Exactly solvable pieces for the SU(3) Heisenberg model on the hyperhoneycomb lattice, J = (1/2, 1)

SU(3) spins, each with three colours, sit on the infinite hyperhoneycomb lattice (the three-coordinated net (10,3)-b). Its 3D cell has four sites (A1 to A4), and A2(0,1,0) is A2 shifted by (0,1,0) cells. Each cell's six bonds form two symmetry classes:
class 1, J₁ = 1/2: A1–A4, A2–A3 (making dimers)
class 2, J₂ = 1: A1–A2, A1–A2(0,1,0), A3–A4(0,0,−1), A3–A4(1,0,−1) (making chains)
H = Σ J Pᵢⱼ counts each bond once, and Pᵢⱼ swaps two sites' colours. Bound the ground-state energy per site, e.

Decimal bounds are rounded outwards (lower ones down, upper ones up). Gaps and percentages come from the printed numbers.

Let pₖ be the mean of ⟨P⟩ over class k. The classes have 1/2 and 1 bonds per site, so e = (1/4)p₁ + p₂. An operator inequality on a small piece, averaged over its symmetry copies, constrains p₁ and p₂ in any state. Minimizing e under such constraints gives a lower bound. A piece's sites are numbered as listed. The sum C of all swaps within a set equals Σ (column − row) over the boxes of its Young diagram, which has at most three rows, and subsets' diagrams combine by the Littlewood–Richardson rule. Diagrams are given by row lengths, in the order of the C terms.

Single bonds allow −1 ≤ p₁, p₂ ≤ 1, so e ≥ −5/4, with the optimum p = (−1, −1).

Stars.
(a) On the three-arm star {A1, A2, A4, A2(0,1,0)}, P₁₂+P₁₃+P₁₄ = C(1…4) − C(2…4) has minimum −2, at [2,1,1] [2,1] (C = −2, 0), and next −1, at [3,1] [3] (C = 2, 3). Its bonds 1–3 (class 1) and 1–2, 1–4 (class 2) give p₁ + 2p₂ ≥ −2, which the last optimum's −3 violates.
By p₂ ≥ −1 and (a), e = (1/2)p₂ + (1/4)(p₁ + 2p₂) ≥ −1/2 − 1/2 = −1, now at p = (0, −1).

Trial states give upper bounds.
A group of n sites, antisymmetrized in n colours, has P = −1 inside. Between groups of n and m sites with s colours in common, ⟨P⟩ = s/(nm).
Colour {A1, A2(0,1,0)} with 1,2, {A2, A1(0,−1,0)} with 1,3, {A3, A4(0,0,−1)} with 1,2 and {A4, A3(0,0,1)} with 1,3, and repeat by (1,1,0), (1,0,−1) and (1,−1,0). Then p₁ = 1/4 and p₂ = (4 × (−1) + 4 × 1/4)/8 = −3/8, so e ≤ −5/16 = −0.3125.
Colour {A1, A1(0,1,0), A2(0,1,0)} with 1,2,3, {A2, A1(0,−1,0), A2(0,−1,0)} with 1,2,3, {A3, A3(−1,0,0), A4(0,0,−1)} with 1,2,3 and {A4, A3(0,0,1), A4(1,0,0)} with 1,2,3, and repeat by (1,2,0), (1,−1,0) and (0,1,−1). Then p₁ = 1/3 and p₂ = (8 × (−1) + 4 × 1/3)/12 = −5/9, so e ≤ −17/36 < −0.4722.
Random colours have e = 5/12, and the second state gains 8/9 on that.

Each row keeps the pieces above it, except in the last column. Gaps run from the exact fractions above to the −17/36 of the second state, relative to that gain.
pieces added | inequalities kept for these pieces (the strongest for each left side) | e ≥ | gap | e ≥ from these and single bonds
single bonds | 4 | −1.2500 | 88% | −1.2500
stars | 3 | −1.0000 | 59% | −1.0000
Of the inequalities kept in all rows together, two aren't printed above, as no bound in the table needs them.

So −1.0000 ≤ e ≤ −0.4722. The second state leaves slack 4/9 in p₂ ≥ −1 and 11/9 in (a). Multiplied by 1/2 and 1/4, that is 42% and 58% of the gap of 19/36. With e ≤ −17/36, the inequalities above force p₂ ≤ −0.222. Separable pairs have p₂ ≥ 0, so there are entangled bonds in class 2.

Varying J₁ alone needs no new inequality. The bound is then a broken line:
J₁ | optimal p | e ≥
0 to 1 | (0, −1) | −1
1 to 2 | (−1, −1/2) | −1/2 − (1/2)J₁